Contact forces on a line: energy bounds for AAB, AAAB, AAAAB and AAAAAB with masses 1 : 1

Particles on a continuous line, at zero total momentum, have H = Σpᵢ²/2mᵢ − Σgᵢⱼ δ(xᵢ − xⱼ), with ħ = 1, masses m_A = 1 and m_B = 1, and couplings g_AA = 2 and g_AB = 1. Like particles are bosons. Bound the bottom E of the spectrum of AAB, AAAB, AAAAB and AAAAAB, and test its stability.

Bounds given as decimals are rounded outwards (lower ones down, upper ones up), and decimal values of ε down. Percentages come from the printed numbers.

Pairs. If the kinetic energy is shared out as Σaᵢⱼpᵢⱼ², with pᵢⱼ conjugate to xᵢ − xⱼ, each attractive pair contributes at least −g²/4a. With μ the reduced mass, the naive a = 1/[2μ(N − 1)], for N particles, drops the pairs' overall motion, and Hall and Post's a = (mᵢ + mⱼ)/(2μΣm) does not. Their optimized version also mixes spectators' momenta into each pᵢⱼ (particles are numbered alphabetically). Percentages are gaps to the best upper bound, relative to its size.
For AAB, the attractive pairs AA and AB get a = (1/2, 1/2) and E ≥ −2 + 2 × (−1/2) = −3 (60%), or a = (2/3, 2/3) and E ≥ −3/2 + 2 × (−3/8) = −9/4 (20%). With p₁₂ = (p₁ − p₂)/2 and p₁₃ = (p₁ − p₃)/2 + (1/6)p₂, the shares can be a = (0.8800, 0.5400), rounded down, and E ≥ −2.063 (9.8%).
For AAAB, the attractive pairs AA and AB get a = (1/3, 1/3) and E ≥ 3 × (−3) + 3 × (−3/4) = −45/4 (91%), or a = (1/2, 1/2) and E ≥ 3 × (−2) + 3 × (−1/2) = −15/2 (27%). With p₁₂ = (p₁ − p₂)/2 and p₁₄ = (p₁ − p₄)/2 + (1/6)(p₂ + p₃), the shares can be a = (0.61224, 0.36734), rounded down, and E ≥ −6.942 (18%).
For AAAAB, the attractive pairs AA and AB get a = (1/4, 1/4) and E ≥ 6 × (−4) + 4 × (−1) = −28 (111%), or a = (2/5, 2/5) and E ≥ 6 × (−5/2) + 4 × (−5/8) = −35/2 (32%). With p₁₂ = (p₁ − p₂)/2 and p₁₅ = (p₁ − p₅)/2 + (1/6)(p₂ + p₃ + p₄), the shares can be a = (0.46913, 0.27777), rounded down, and E ≥ −16.39 (23%).
For AAAAAB, the attractive pairs AA and AB get a = (1/5, 1/5) and E ≥ 10 × (−5) + 5 × (−5/4) = −225/4 (125%), or a = (1/3, 1/3) and E ≥ 10 × (−3) + 5 × (−3/4) = −135/4 (35%). With p₁₂ = (p₁ − p₂)/2 and p₁₆ = (p₁ − p₆)/2 + (1/6)(p₂ + p₃ + p₄ + p₅), the shares can be a = (0.38016, 0.22314), rounded down, and E ≥ −31.91 (27%).

Orderings. Cut space into the orderings of the particles, and split each contact's g into shares y and y′ for the two orderings that meet there. In one ordering, give the particles numbers u that step up by y from left to right. Completing the squares |∂ᵢΨ + 2mᵢuᵢΨ|², with Σmu shifted to 0, absorbs those shares and leaves the energy ε = −2[Σmu² − (Σmu)²/Σm], so E ≥ min ε. One choice is y = g/2. Another is Barta's, 2mᵢuᵢ = −∂ᵢ ln ψ for ψ = exp(−Σκᵢⱼ|xᵢ − xⱼ|) with κ = μg, and then ε is ψ's local energy. Mirror images are counted together.
For AAB, κ = 1 (AA) and 1/2 (AB).
ordering | ε for y = g/2 | 2mu from ψ | its ε
AAB | −7/3 | −3/2, 1/2, 1 | −7/4
ABA | −1 | −3/2, 0, 3/2 | −9/4
Halving is limited by AAB, where u = (0, 1, 3/2) and E ≥ −2[13/4 − (5/2)²/3] = −7/3 (24%). Barta's choice is limited by ABA, and gives E ≥ −9/4 (20%).
For AAAB, κ = 1 (AA) and 1/2 (AB).
ordering | ε for y = g/2 | 2mu from ψ | its ε
AAAB | −59/8 | −5/2, −1/2, 3/2, 3/2 | −11/2
AABA | −35/8 | −5/2, −1/2, 1/2, 5/2 | −13/2
Halving is limited by AAAB, where u = (0, 1, 2, 5/2) and E ≥ −2[45/4 − (11/2)²/4] = −59/8 (25%). Barta's choice is limited by AABA, and gives E ≥ −13/2 (10%).
For AAAAB, κ = 1 (AA) and 1/2 (AB).
ordering | ε for y = g/2 | 2mu from ψ | its ε
AAAAB | −82/5 | −7/2, −3/2, 1/2, 5/2, 2 | −25/2
AAABA | −58/5 | −7/2, −3/2, 1/2, 1, 7/2 | −14
AABAA | −10 | −7/2, −3/2, 0, 3/2, 7/2 | −29/2
Halving is limited by AAAAB, where u = (0, 1, 2, 3, 7/2) and E ≥ −2[105/4 − (19/2)²/5] = −82/5 (24%). Barta's choice is limited by AABAA, and gives E ≥ −29/2 (9.2%).
For AAAAAB, κ = 1 (AA) and 1/2 (AB).
ordering | ε for y = g/2 | 2mu from ψ | its ε
AAAAAB | −365/12 | −9/2, −5/2, −1/2, 3/2, 7/2, 5/2 | −95/4
AAAABA | −95/4 | −9/2, −5/2, −1/2, 3/2, 3/2, 9/2 | −103/4
AAABAA | −245/12 | −9/2, −5/2, −1/2, 1/2, 5/2, 9/2 | −107/4
Halving is limited by AAAAAB, where u = (0, 1, 2, 3, 4, 9/2) and E ≥ −2[201/4 − (29/2)²/6] = −365/12 (21%). Barta's choice is limited by AAABAA, and gives E ≥ −107/4 (6.8%).

Best shares. Maximizing min ε, with y + y′ ≥ g at each contact, is a convex problem, whose solution is rounded here. The last column compares its multipliers with the orderings' probabilities in the best one-term trial state, each rounded so that they add up to 1. For AAB:
ordering | y | ε | probability
AAB | 1, 0.314 | −1.884 | 0.717 / 0.732
ABA | 0.686, 0.686 | −1.883 | 0.283 / 0.268
So E ≥ −1.884, and with six decimals in y, E ≥ −1.8832 (0.21%, 0.05 s).
For AAAB:
ordering | y | ε | probability
AAAB | 1, 1, 0.125 | −5.8985 | 0.578 / 0.610
AABA | 1, 0.5, 0.875 | −5.8985 | 0.422 / 0.390
So E ≥ −5.8985 (0.17%, 0.01 s).
For AAAAB:
ordering | y | ε | probability
AAAAB | 1, 1, 1, −0.065 | −13.30 | 0.493 / 0.521
AAABA | 1, 1, 0.312, 1.065 | −13.30 | 0.346 / 0.328
AABAA | 1, 0.688, 0.688, 1 | −13.30 | 0.161 / 0.151
So E ≥ −13.30, and with six decimals in y, E ≥ −13.296 (0.13%, 0.02 s).
For AAAAAB:
ordering | y | ε | probability
AAAAAB | 1, 1, 1, 1, −0.255 | −25.08 | 0.435 / 0.460
AAAABA | 1, 1, 1, 0.122, 1.255 | −25.07 | 0.298 / 0.286
AAABAA | 1, 1, 0.5, 0.878, 1 | −25.09 | 0.267 / 0.254
So E ≥ −25.09, and with six decimals in y, E ≥ −25.076 (0.096%, 0.02 s).

Upper bounds. The state exp(−Σ c × gap between neighbours) is continuous if each rate c depends only on the two groups that the gap separates, and an ordering then has weight Π1/c, as does its mirror image.
For AAB, ψ has c = 3/2 (A|AB) and 1 (B|AA), and the weighted mean of its ε gives E ≤ −15/8. Rates (1.5, 1.1) give −1.8768, and a sum of six such terms gives −1.8792 (0.1 s).
For AAAB, ψ has c = 5/2 (A|AAB), 3/2 (B|AAA) and 3 (AA|AB), and the weighted mean of its ε gives E ≤ −47/8. Rates (2.5, 1.6, 3) give −5.8841, and a sum of six such terms gives −5.8886 (0.5 s).
For AAAAB, ψ has c = 7/2 (A|AAAB), 2 (B|AAAA), 5 (AA|AAB) and 9/2 (AB|AAA), and the weighted mean of its ε gives E ≤ −53/4. Rates (3.5, 2.2, 5, 4.6) give −13.274, and a sum of six such terms gives −13.279 (1.5 s).
For AAAAAB, ψ has c = 9/2 (A|AAAAB), 5/2 (B|AAAAA), 7 (AA|AAAB), 6 (AB|AAAA) and 15/2 (AAA|AAB), and the weighted mean of its ε gives E ≤ −25. Rates (4.5, 2.8, 7, 6.2, 7.5) give −25.039, and a sum of six such terms gives −25.052 (2.0 s).

Result. The same method bounds the fragments, whose energies are the break-up thresholds. For AAB, −1.8832 ≤ E ≤ −1.8792. The thresholds obey E(AA) ≥ −1 and E(AB) ≥ −1/4, so AAB is stable by at least 0.87. For AAAB, −5.8985 ≤ E ≤ −5.8886. The thresholds obey E(AAA) ≥ −4.0000, E(AAB) ≥ −1.8832 and E(AB) + E(AA) ≥ −1.2500, so AAAB is stable by at least 1.8. For AAAAB, −13.296 ≤ E ≤ −13.279. The thresholds obey E(AAAA) ≥ −10.000, E(AAAB) ≥ −5.899, E(AAA) + E(AB) ≥ −4.250 and E(AAB) + E(AA) ≥ −2.884, so AAAAB is stable by at least 3.2. For AAAAAB, −25.076 ≤ E ≤ −25.052. The thresholds obey E(AAAAA) ≥ −20.000, E(AAAAB) ≥ −13.296, E(AAAA) + E(AB) ≥ −10.250 and E(AAAB) + E(AA) ≥ −6.899, and the rest are no lower than the last, so AAAAAB is stable by at least 5.0.